The mean radius and inner probability of a valence electron in Hellmann's pseudopotential, for l = 1

One particle moves in the 3D continuum with H = −½∇² + V, where V = −1/r + exp(−r)/r. Its lowest state with angular momentum l = 1 is ψ, with energy E₀. Enclose the mean radius ⟨r⟩ and the inner probability P that r < 17/2, using trial functions that are r exp(−κr) times a polynomial of n terms. Bounds are rounded outwards. Widths are taken from the printed bounds; other table entries, intermediate steps and diagnostics use unrounded values.

The bound τ is rounded up, except where it multiplies another number. The table's energies E are rounded up too.

The core term is positive, so V ≥ −1/r, and the second l = 1 level is at least that Coulomb problem's, β = −1/18.

Take the radial trial function φ = (1 + r/2)g, with g = r exp(−3r/5). Averages over the density g²r² are [rᵏ exp(−μr)] = (324/3125)(k + 4)!/(6/5 + μ)^(k + 5). Hφ = hg, with h = −4/(5r) + 11/50 − 9r/100 + (1/r + 1/2) exp(−r). The squared norm is 1 + 25/6 + 125/24 = 83/8, while [(1 + r/2)h] ≈ −6/25 − 9/50 + 1/12 − 15/16 + 1944/73205 + 7776/161051 + 0.02743343 ≈ −1.17189 and [h²] ≈ 0.132801. So E ≈ −0.11295, which before rounding leaves the variance σ² ≈ 4.1596×10⁻⁵. By Temple and Eckart, φ's angle to ψ has tan θ ≤ τ = σ/(β − E) = 0.0064495/0.057398 ≈ 0.1124.

A small angle alone does not bound an unbounded A. But expanding ⟨ψ|A|φ⟩ about either state shows that their means differ by at most τ(Δ + Δ_ψ), where Δ and Δ_ψ are the standard deviations of A in φ and ψ. For A = r, φ has ⟨A⟩ = 7975/1494 ≈ 5.338 and ⟨A²⟩ = 74500/2241, so Δ = 2.179. The gap limits ψ's spread: Aψ's excited part has the energy ½⟨A′²⟩, so Δ_ψ² ≤ ⟨A′²⟩/(2(β − E)) ≤ 2.952². So ⟨A⟩ ≤ 5.338 + 0.1124×(2.179 + 2.952) ≈ 5.915. From below, A ≥ 0 is enough (Weinhold): ⟨A⟩ ≥ ⟨ψ|A|φ⟩²/5.338 ≥ (5.338 − 0.1124×2.179)²/(5.338(1 + τ²)) ≈ 4.798.

In φ, P = 1 − 2307.7 exp(−51/5) ≈ 0.9142 = sin²(1.274). A projector's angle changes by at most θ ≤ 0.1119, so P lies in [0.841, 0.967].

Each row takes the round κ with the least τ, in a range set by a numerical estimate of ⟨r⟩, with round coefficients up to n = 2 and Ritz vectors beyond, all evaluated in exact rationals. The times leave out the search:
n | κ | ms | E | σ | τ | ⟨r⟩ in φ | in ψ | P in φ | in ψ
1 | 3/8 | 0.4 | −0.110862 | 0.0198 | 0.358 | 6.667 | [4.17, 8.81] | 0.7620 | [0.432, 0.973]
2 | 3/5 | 0.7 | −0.112953 | 0.00645 | 0.113 | 5.338 | [4.79, 5.92] | 0.9142 | [0.841, 0.967]
3 | no smaller τ found | – | – | – | – | – | – | – | –
4 | 5/8 | 3 | −0.113339 | 0.000619 | 0.0108 | 5.657 | [5.60, 5.72] | 0.8783 | [0.871, 0.886]
6 | 3/5 | 5 | −0.113340 | 0.000445 | 0.00770 | 5.659 | [5.621, 5.701] | 0.8783 | [0.873, 0.884]
8 | 3/4 | 10 | −0.113340 | 0.000252 | 0.00437 | 5.659 | [5.637, 5.683] | 0.8783 | [0.8754, 0.8812]
12 | 4/5 | 17 | −0.113340 | 3.08×10⁻⁶ | 5.34×10⁻⁵ | 5.65907 | [5.65881, 5.65936] | 0.878274 | [0.878239, 0.878310]

The last intervals are 0.0097% and 0.0081% of their middles wide. Finite differences (uncertified) give ⟨r⟩ = 5.659 and P = 0.8783, and the rest of the spectrum from −0.052, so β keeps 94% of the gap. The worked φ's true tan θ is 0.075, against 0.12. For ⟨r⟩, the true Δ_ψ is 2.40, against the last row's bound of 2.95.